Weighted Anderson clusters for the spin-1 Heisenberg two-leg ladder

Each cell n ∈ ℤ has spins aₙ and bₙ of length 1 (ħ = 1), and

H = Σₙ [aₙ·aₙ₊₁ + bₙ·bₙ₊₁ + 2 aₙ·bₙ].

Bound the ground-state energy per cell, e, by sharing each coupling among its copies in a finite cluster, equally and then optimally.

Gaps and percentage ranges come from the printed, rounded bounds, and the ranges are rounded outwards (lower ends down, upper ends up).

If the translates of K add up to H, then e is at least K's lowest level. All bounds are verified and rounded outwards. On the consecutive sites a₁, b₁, a₂, b₂ (written a₁…b₂), equal shares give

K = a₁·a₂ + b₁·b₂ + a₁·b₁ + a₂·b₂.

For total spin 0, with a₁ + b₁ of length 0, 1 or 2, the matrix is [[−4, −4√3/3, 0], [−4√3/3, −3, −√15/3], [0, −√15/3, −1]]. The sectors of K begin at −6 for total spin 0 (3 multiplets), −5 for 1 (6), −3 for 2 (6), 0 for 3 (3) and 4 for 4 (1). So e ≥ −6.

On a₁…a₃, equal shares give

K = (1/2) (a₁·a₂ + a₂·a₃) + b₁·b₂ + a₁·b₁ + a₂·b₂.

The lowest sectors of K begin at −4.874 for total spin 0 (6 multiplets), −5.611 for 1 (15), −4.441 for 2 (15) and −2.510 for 3 (10). So e ≥ −5.611.

The lowest multiplet has ⟨a₁·a₂⟩ = −1.21 and ⟨a₂·a₃⟩ = −1.14; ⟨a₁·b₁⟩ = −1.57 and ⟨a₂·b₂⟩ = −1.47. To first order, moving part of a positive coupling to a copy with a higher mean raises the level. Optimizing and rounding gives

K = 0.4 a₁·a₂ + 0.6 a₂·a₃ + b₁·b₂ + 0.6 a₁·b₁ + 1.4 a₂·b₂.

The lowest sectors of K begin at −4.961 for total spin 0, −5.588 for 1, −4.589 for 2 and −2.929 for 3. So e ≥ −5.588. This cluster's −5.587 in the table below uses the shares before rounding.

Matrix-product states of bond dimension χ give e ≤ −4.770 (χ = 2), −5.138 (χ = 4), −5.193 (χ = 8), −5.218 (χ = 16) and −5.219 (χ = 32 to 48). For 7 of the 12 clusters tried, picked by their results, the table has the lower bound with equal shares, that level's total spin, and the bound with optimized shares. A gap is the distance to −5.219 as a fraction of |e| ≈ 5.219.

cluster | spins | states | equal shares | total spin | gap | optimized | gap | time
a₁…b₂ | 4 | 81 | −6 | 0 | 15% | −6 | 15% | 0.01 s
a₁…a₃ | 5 | 243 | −5.611 | 1 | 7.5% | −5.587 | 7.1% | 0.03 s
b₁…a₄ | 6 | 729 | −5.384 | 2 | 3.2% | −5.380 | 3.1% | 0.06 s
a₁…a₄ | 7 | 2187 | −5.435 | 1 | 4.1% | −5.357 | 2.6% | 0.1 s
a₁…b₄ | 8 | 6561 | −5.488 | 0 | 5.2% | −5.340 | 2.3% | 0.8 s
b₁…a₅ | 8 | 6561 | −5.397 | 0 | 3.4% | −5.352 | 2.5% | 0.5 s
a₁…a₅ | 9 | 19683 | −5.375 | 1 | 3.0% | −5.298 | 1.5% | 1 s

So −5.298 ≤ e ≤ −5.219. The lower bound comes from the row a₁…a₅, by a separate certificate that is not printed. Optimized, a₁…a₄ already beats the −5.375 of nine spins with equal shares. On a₁…a₄ optimizing gains 0.078. With the rest kept equal, reweighting aₙ·aₙ₊₁ and bₙ·bₙ₊₁ alone recovers 6% of the unrounded gain; aₙ·bₙ alone, 73% (separate gains need not add up).

On a₁…a₅, the rounded shares below, listed from left to right, prove e ≥ −5.299. This cluster's −5.298 in the table above uses the shares before rounding. At the optimum, some state of the lowest level gives all copies of a term one mean. The means are uncertified.

term | copies' means at equal shares | new shares | common mean at the optimum | trial state
aₙ·aₙ₊₁ | −1.14, −1.08, −1.05, −1.17 | 0.17, 0.34, 0.33, 0.16 | −1.075 | −1.022
bₙ·bₙ₊₁ | −1.16, −1.06, −1.18 | 0.21, 0.48, 0.31 | −1.100 | −1.022
aₙ·bₙ | −1.70, −1.51, −1.50, −1.55 | 0.06, 0.69, 0.89, 0.36 | −1.562 | −1.588

The classical energy is −4, so fluctuations deepen it by 30.4 to 32.5%. Linear spin-wave theory gives −5.0772, above [−5.298, −5.219].

With coupling J on aₙ·bₙ, the cluster a₁…a₃ has these rounded best shares. The upper bounds use χ ≤ 16.

J | equal-share bound | shares of aₙ·aₙ₊₁ | aₙ·bₙ | e ≥ | e ≤
0.5 | −3.712 | 0.5, 0.5 | 0.1, 0.4 | −3.705 | −3.153
1 | −4.225 | 0.5, 0.5 | 0.25, 0.75 | −4.211 | −3.750
3 | −7.220 | 0.4, 0.6 | 0.8, 2.2 | −7.183 | −6.893
4 | −8.958 | 0.25, 0.75 | 1, 3 | −8.910 | −8.690